Bounds on the spread of a 8σ hole in ScF

ScF has a bond of 1.79 Å, with z pointing from Sc to F. Ĥ is the Coulomb Hamiltonian of 8 electrons (22 more are frozen) in 9 orbitals: 8σ² 3π⁴ 9σ² of Hartree–Fock (RHF) in def2-TZVP, and the 5 virtual combinations closest to the MINAO space. Its rounded integrals define a finite-basis problem, not the continuum one. Energies are in eV, with totals counted from E(RHF) = −859.279 Eh. The Fock levels are 8σ −17.42 (92% on F), 3π −16.89 (95% on F), 9σ −6.55 (99% on Sc), 1δ 2.19 (100% on Sc), 4π 3.30 (95% on Sc) and 10σ 4.86 (89% on Sc). Percentages are uncertified weights of orbitals on atoms and, below, of vectors in excitations i → a of the RHF determinant (only the largest are listed).

ψ is the lowest of 1380 ¹A₁ states (in C₂v). An electron is suddenly removed from 8σ. Bound the probability F(t) that the ion is left less than t above ψ, from k Lanczos steps on the normalized hole state. Their diagonal and off-diagonal elements a_k and b_k are fixed by its first 2k energy moments (ψ comes from an untimed, verified diagonalization). Bounds are rounded outwards. Widths are taken from the printed bounds; other table entries, intermediate steps and diagnostics use unrounded values.

The 8σ spin orbital has occupation 0.9951, and its hole spreads over 1536 ²A₁ states with mean a₁ = 18.259, against Koopmans' 17.42. The variance, b₁² = 6.489², is 67% 8σ 3π → 4π and 24% 8σ² → 10σ. By Cantelli, F(10) ≤ 6.489²/(6.489² + 8.259²) ≈ 0.382 and F(34) ≥ 15.741²/(6.489² + 15.741²) ≈ 0.854.

With a₂ = 38.626 and b₂ = 11.061, the orthonormal polynomials at t = 22 are p₁ = 3.741/6.489 = 0.5765 and p₂ = (−16.626×0.5765 − 6.489)/11.061 = −1.4532. So a line at 22 can hold at most 1/(1 + 0.5765² + 1.4532²) ≈ 0.291. It does so when the Lanczos matrix is extended to 3×3 with the diagonal element 22 − 11.061×0.5765/(−1.4532) ≈ 26.4, which gives the rounded weights 0.6703 at 15, 0.2903 at 22 and 0.0393 at 46.3. By the Chebyshev–Markov–Stieltjes inequalities, its weight below t, without and with that line, encloses the true one: F(22) is in [0.670, 0.961]. No gap is needed.

The chain goes on with (a, b) = (65.7, 23.4), (46.0, 36.8), …, and 32 steps take 84 ms. The table bounds F(t), and its last row the most that any cell of a fine partition of the energy axis can hold:
t | k = 1 | k = 2 | k = 4 | k = 8 | k = 16 | k = 32
10 | [0, 0.382] | [0, 0.101] | [0, 0.017] | [0, 0.003] | [0, 0.002] | [0, 0.001]
14 | [0, 0.700] | [0, 0.456] | [0, 0.181] | [0, 0.116] | [0, 0.047] | [0, 0.003]
16 | [0, 0.893] | [0, 0.880] | [0, 0.872] | [0.024, 0.813] | [0.138, 0.733] | [0.483, 0.597]
18 | [0, 0.999] | [0.159, 0.951] | [0.536, 0.918] | [0.552, 0.916] | [0.583, 0.909] | [0.634, 0.888]
20 | [0.067, 1] | [0.491, 0.957] | [0.761, 0.922] | [0.795, 0.919] | [0.848, 0.917] | [0.873, 0.915]
22 | [0.249, 1] | [0.670, 0.961] | [0.824, 0.927] | [0.867, 0.921] | [0.900, 0.918] | [0.909, 0.917]
26 | [0.587, 1] | [0.808, 0.970] | [0.865, 0.939] | [0.901, 0.923] | [0.913, 0.918] | [0.916, 0.917]
34 | [0.854, 1] | [0.886, 0.993] | [0.892, 0.985] | [0.912, 0.943] | [0.915, 0.926] | [0.916, 0.919]
any one line | ≤ 1 | ≤ 0.94 | ≤ 0.91 | ≤ 0.80 | ≤ 0.68 | ≤ 0.57

Diagonalization (uncertified) finds the main lines 0.49 at 15.34 (45% 8σ hole), 0.071 at 15.69 (43% 3π 9σ → 4π), 0.065 at 16.91 (48% 8σ 9σ² → 1δ²) and 0.23 at 17.86 (57% 8σ 9σ → 10σ). The widest interval left, at t = 18, is 0.14 eV from the line at 17.86. No line has half the weight, but 32 steps do not prove it.

For each hole, the same bounds on F at a window's two ends bound the weight in it:
hole | occupation | a₁ | b₁ | k | heaviest Ritz line | window | weight in it
8σ | 0.995 | 18.26 | 6.49 | 32 | 0.545 at 15.36 | 13 to 17 | [0.538, 0.710]
3π | 0.996 | 17.72 | 6.71 | 32 | 0.615 at 15.05 | 13 to 17 | [0.681, 0.775]
9σ | 0.985 | 6.49 | 1.44 | 32 | 0.973 at 6.30 | 4 to 8 | [0.972, 0.974]